Local energies for hard-core bosons on an open ladder of three rungs

The bonds ⟨ij⟩ are 1–2, 1–3, 2–4, 3–4, 3–5, 4–6, 5–6. N bosons, at most one to a site, have H = Σ [V nᵢnⱼ − t(bᵢ†bⱼ + bⱼ†bᵢ)]. Enclose the lowest eigenvalue E₀ for
  (a) N = 4; t = 1; V = 6
  (b) N = 4; t = 1; V = 4
  (c) N = 4; t = 2 on 1–2, 5–6 and 1 elsewhere; V = 3 on 1–2, 3–4, 5–6 and 4 elsewhere

Bounds are rounded outwards (lower ones down, upper ones up). Percentages come from the rounded numbers as printed.

(a) No off-diagonal element is positive, so by Perron–Frobenius some ground state is nonnegative and has every symmetry. Up to the site permutations (1 5)(2 6) and (1 2)(3 4)(5 6), the amplitudes (with their weights) are ψ₁ on 111100 (2), ψ₂ on 111010 (4), ψ₃ on 111001 (4), ψ₄ on 110011 (1), ψ₅ on 101110 (2), ψ₆ on 101101 (2). The weight w counts the configurations that share an amplitude. H is symmetric for the squared norm Σ wψ², and ⟨H⟩ = Σ wψ(Hψ)/Σ wψ². On the amplitudes, H acts as
  (Hψ)₁ = 24ψ₁ − 2ψ₃
  (Hψ)₂ = 18ψ₂ − 2ψ₃ − ψ₅
  (Hψ)₃ = −ψ₁ − 2ψ₂ + 12ψ₃ − ψ₄ − ψ₆
  (Hψ)₄ = −4ψ₃ + 12ψ₄
  (Hψ)₅ = −2ψ₂ + 18ψ₅ − 2ψ₆
  (Hψ)₆ = −2ψ₃ − 2ψ₅ + 18ψ₆
The row sums are 22, 15, 7, 8, 14, 14, so E₀ ≥ 7 (Gershgorin).

For any positive ψ, the lowest level is a weighted average of the entry-by-entry ratios Hψ/ψ, as the overlap of ψ with that nonnegative ground state shows. So the least ratio is a lower bound (Barta), while ⟨H⟩ is an upper bound. ψ = (1, 1, 3, 4, 1, 1) gives Hψ = (18, 11, 28, 36, 14, 10), with ratios of about 18, 11, 9.33, 9, 14, 10. The least gives E₀ ≥ 9, and ⟨H⟩ = (36 + 44 + 336 + 144 + 28 + 20)/(2 + 4 + 36 + 16 + 2 + 2) = 304/31 ≤ 9.8065.

ψ = (1, 2, 7, 11, 1, 2) gives Hψ = (10, 21, 66, 104, 10, 20), with ratios of about 10, 10.5, 9.43, 9.45, 10, 10. The least gives E₀ ≥ 66/7 ≥ 9.4285, and ⟨H⟩ = (20 + 168 + 1848 + 1144 + 20 + 80)/(2 + 16 + 196 + 121 + 2 + 8) = 656/69 ≤ 9.5073.

ψ = (8, 14, 56, 89, 7, 15) gives Hψ = (80, 133, 532, 844, 68, 144), with ratios of about 10, 9.5, 9.5, 9.48, 9.71, 9.6. The least gives E₀ ≥ 844/89 ≥ 9.4831, and ⟨H⟩ = (1280 + 7448 + 119168 + 75116 + 952 + 4320)/(128 + 784 + 12544 + 7921 + 98 + 450) ≤ 9.4999.

Hence 9.4831 ≤ E₀ ≤ 9.4999, a gap of 0.67% of the trial energy's depth below the best unsymmetrized configuration (at 12). Numerically (uncertified) E₀ ≈ 9.4996, so the lower bound has 98% of the slack.

(b) Now
  (Hψ)₁ = 16ψ₁ − 2ψ₃
  (Hψ)₂ = 12ψ₂ − 2ψ₃ − ψ₅
  (Hψ)₃ = −ψ₁ − 2ψ₂ + 8ψ₃ − ψ₄ − ψ₆
  (Hψ)₄ = −4ψ₃ + 8ψ₄
  (Hψ)₅ = −2ψ₂ + 12ψ₅ − 2ψ₆
  (Hψ)₆ = −2ψ₃ − 2ψ₅ + 12ψ₆
The row sums are 14, 9, 3, 4, 8, 8, so E₀ ≥ 3.

ψ = (1, 1, 3, 4, 1, 2) gives Hψ = (10, 5, 15, 20, 6, 16), with ratios 10, 5, 5, 5, 6, 8. The least gives E₀ ≥ 5, and ⟨H⟩ = (20 + 20 + 180 + 80 + 12 + 64)/(2 + 4 + 36 + 16 + 2 + 8) = 94/17 ≤ 5.5295.

ψ = (3, 5, 14, 20, 3, 5) gives Hψ = (20, 29, 74, 104, 16, 26), with ratios of about 6.67, 5.8, 5.29, 5.2, 5.33, 5.2. The least gives E₀ ≥ 26/5 = 5.2, and ⟨H⟩ = (120 + 580 + 4144 + 2080 + 96 + 260)/(18 + 100 + 784 + 400 + 18 + 50) = 728/137 ≤ 5.3139.

ψ = (9, 16, 48, 71, 11, 18) gives Hψ = (48, 85, 254, 376, 64, 98), with ratios of about 5.33, 5.31, 5.29, 5.30, 5.82, 5.44. The least gives E₀ ≥ 127/24 ≥ 5.2916, and ⟨H⟩ = (864 + 5440 + 48768 + 26696 + 1408 + 3528)/(162 + 1024 + 9216 + 5041 + 242 + 648) ≤ 5.3086.

Hence 5.2916 ≤ E₀ ≤ 5.3086, a gap of 0.63% of the trial energy's depth below the best unsymmetrized configuration (at 8). Numerically E₀ ≈ 5.3075, so the lower bound has 94% of the slack.

(c) Now
  (Hψ)₁ = 14ψ₁ − 2ψ₃
  (Hψ)₂ = 11ψ₂ − 3ψ₃ − ψ₅
  (Hψ)₃ = −ψ₁ − 3ψ₂ + 7ψ₃ − ψ₄ − ψ₆
  (Hψ)₄ = −4ψ₃ + 6ψ₄
  (Hψ)₅ = −2ψ₂ + 11ψ₅ − 4ψ₆
  (Hψ)₆ = −2ψ₃ − 4ψ₅ + 11ψ₆
The row sums are 12, 7, 1, 2, 5, 5, so E₀ ≥ 1.

ψ = (1, 1, 2, 3, 1, 1) gives Hψ = (10, 4, 6, 10, 5, 3), with ratios of about 10, 4, 3, 3.33, 5, 3. The least gives E₀ ≥ 3, and ⟨H⟩ = (20 + 16 + 48 + 30 + 10 + 6)/(2 + 4 + 16 + 9 + 2 + 2) = 26/7 ≤ 3.7143.

ψ = (3, 5, 11, 17, 4, 5) gives Hψ = (20, 18, 37, 58, 14, 17), with ratios of about 6.67, 3.6, 3.36, 3.41, 3.5, 3.4. The least gives E₀ ≥ 37/11 ≥ 3.3636, and ⟨H⟩ = (120 + 360 + 1628 + 986 + 112 + 170)/(18 + 100 + 484 + 289 + 32 + 50) = 3376/973 ≤ 3.4697.

ψ = (11, 25, 56, 88, 21, 26) gives Hψ = (42, 86, 192, 304, 77, 90), with ratios of about 3.82, 3.44, 3.43, 3.45, 3.67, 3.46. The least gives E₀ ≥ 24/7 ≥ 3.4285, and ⟨H⟩ = (924 + 8600 + 43008 + 26752 + 3234 + 4680)/(242 + 2500 + 12544 + 7744 + 882 + 1352) ≤ 3.4515.

Hence 3.4285 ≤ E₀ ≤ 3.4515, a gap of 0.90% of the trial energy's depth below the best unsymmetrized configuration (at 6). Numerically E₀ ≈ 3.4510, so the lower bound has 98% of the slack.